A ground-state mean from energy bounds: the transverse-field Ising model on an infinite chain with bonds up to third neighbours

Each site has a spin ½ with Pauli matrices X, Y, Z, and a string is a product of these. H is the sum of h over all shifts of the site numbers. Its ground-state energy is e₀ for each copy of h. Enclose ⟨O⟩ in any ground state that those shifts leave unchanged, for
  (a) h = −Z₁Z₂ − Z₁Z₃ − Z₁Z₄ − X₁
    O = X₁
  (b) h = −2Z₁Z₂ − 4Z₁Z₃ − 4Z₁Z₄ − 3X₁
    O = X₁

Bounds are rounded outwards (lower ones down, upper ones up). Percentages come from the rounded numbers as printed.

(a) For an upper bound, start from the uniform mixture with Z₁Z₂ = Z₁Z₃ = 1, repeated every two sites. With c = cos θ and s = sin θ, U = exp(iθG/2) has U†PU = cP + i·sPG if P anticommutes with G. Apply U, with all its repeats, in turn for
  G = Y₁Z₂, c₁ = 40/41, s₁ = −9/41
  G = Z₁Y₂, c₂ = 40/41, s₂ = −9/41
Only products of the fixed strings have nonzero means in the starting state, so ⟨Z₁Z₂⟩ = ⟨Z₁Z₄⟩ = ⟨Z₂Z₃⟩ = ⟨Z₂Z₅⟩ = c₁c₂ = 1600/1681, ⟨Z₁Z₃⟩ = c₁² = 1600/1681, ⟨X₁⟩ = −s₁c₂ = 360/1681, ⟨Z₂Z₄⟩ = c₂² = 1600/1681, ⟨X₂⟩ = −c₁s₂ = 360/1681. The terms of h and of its shift by 1 give e₀ ≤ [−1600/1681 − 1600/1681 − 1600/1681 − 360/1681 − 1600/1681 − 1600/1681 − 1600/1681 − 360/1681]/2 = −5160/1681 ≤ −3.0696.

From here on, consider only states that H's shifts leave unchanged, so that a string and its shifts have the same mean. If K = h + λO has ⟨K⟩ ≥ L in every such state, then in a ground state λ⟨O⟩ is at least L minus the trial energy.

For λ = 1, K = −Z₁Z₂ − Z₁Z₃ − Z₁Z₄. On any set of mutually anticommuting strings P, Σ⟨P⟩² ≤ 1, because the operator Σ⟨P⟩P has the mean Σ⟨P⟩² and squares to that same number. These inequalities can be added with weights. The weighted sets
  1 × {Z₁Z₂}
  1 × {Z₁Z₃}
  1 × {Z₁Z₄}
add up to ⟨Z₁Z₂⟩² + ⟨Z₁Z₃⟩² + ⟨Z₁Z₄⟩² ≤ 3. By Cauchy–Schwarz, with each squared coupling divided by its coefficient in that sum,
  ⟨K⟩² ≤ 3·(1 + 1 + 1) = 9,
so ⟨O⟩ ≥ (−√9 + 3.0696) ≥ 0.069.

For λ = −1, K = −Z₁Z₂ − Z₁Z₃ − Z₁Z₄ − 2X₁. The weighted sets
  1 × {Z₁Z₂, X₁}
  1 × {Z₁Z₃, X₁}
  1 × {Z₁Z₄, X₁}
add up to ⟨Z₁Z₂⟩² + ⟨Z₁Z₃⟩² + ⟨Z₁Z₄⟩² + 3⟨X₁⟩² ≤ 3. By Cauchy–Schwarz,
  ⟨K⟩² ≤ 3·(1 + 1 + 1 + 4/3) = 13,
so ⟨O⟩ ≤ (√13 − 3.0696) ≤ 0.536.

Hence 0.069 ≤ ⟨O⟩ ≤ 0.536, which is 23% of [−1, 1]. Numerically (uncertified, on a ring of 12 sites) ⟨O⟩ ≈ 0.167.

(b) For an upper bound, start from the uniform mixture with Z₂Z₄ = Z₂Z₅ = 1, repeated every two sites. Apply U, with all its repeats, in turn for
  G = Z₂Y₅, c₁ = 40/41, s₁ = −9/41
  G = Y₂Z₅, c₂ = 40/41, s₂ = −9/41
Then ⟨Z₁Z₂⟩ = ⟨Z₁Z₄⟩ = ⟨Z₂Z₃⟩ = ⟨Z₂Z₅⟩ = c₁c₂ = 1600/1681, ⟨Z₁Z₃⟩ = c₁² = 1600/1681, ⟨X₁⟩ = −s₁c₂ = 360/1681, ⟨Z₂Z₄⟩ = c₂² = 1600/1681, ⟨X₂⟩ = −c₁s₂ = 360/1681. The terms of h and of its shift by 1 give e₀ ≤ [−2·(1600/1681) − 4·(1600/1681) − 4·(1600/1681) − 3·(360/1681) − 2·(1600/1681) − 4·(1600/1681) − 4·(1600/1681) − 3·(360/1681)]/2 ≤ −10.1606.

For λ = 2, K = −2Z₁Z₂ − 4Z₁Z₃ − 4Z₁Z₄ − X₁. The weighted sets
  1 × {Z₁Z₂, X₁}
  2 × {Z₁Z₃, X₁}
  2 × {Z₁Z₄, X₁}
add up to ⟨Z₁Z₂⟩² + 2⟨Z₁Z₃⟩² + 2⟨Z₁Z₄⟩² + 5⟨X₁⟩² ≤ 5. By Cauchy–Schwarz,
  ⟨K⟩² ≤ 5·(4 + 16/2 + 16/2 + 1/5) = 101,
so ⟨O⟩ ≥ (−√101 + 10.1606)/2 ≥ 0.055.

For λ = −3, K = −2Z₁Z₂ − 4Z₁Z₃ − 4Z₁Z₄ − 6X₁. The weighted sets
  1 × {Z₁Z₂, X₁}
  2 × {Z₁Z₃, X₁}
  2 × {Z₁Z₄, X₁}
add up to ⟨Z₁Z₂⟩² + 2⟨Z₁Z₃⟩² + 2⟨Z₁Z₄⟩² + 5⟨X₁⟩² ≤ 5. By Cauchy–Schwarz,
  ⟨K⟩² ≤ 5·(4 + 16/2 + 16/2 + 36/5) = 136,
so ⟨O⟩ ≤ (√136 − 10.1606)/3 ≤ 0.501.

Hence 0.055 ≤ ⟨O⟩ ≤ 0.501, which is 22% of [−1, 1]. Numerically ⟨O⟩ ≈ 0.150.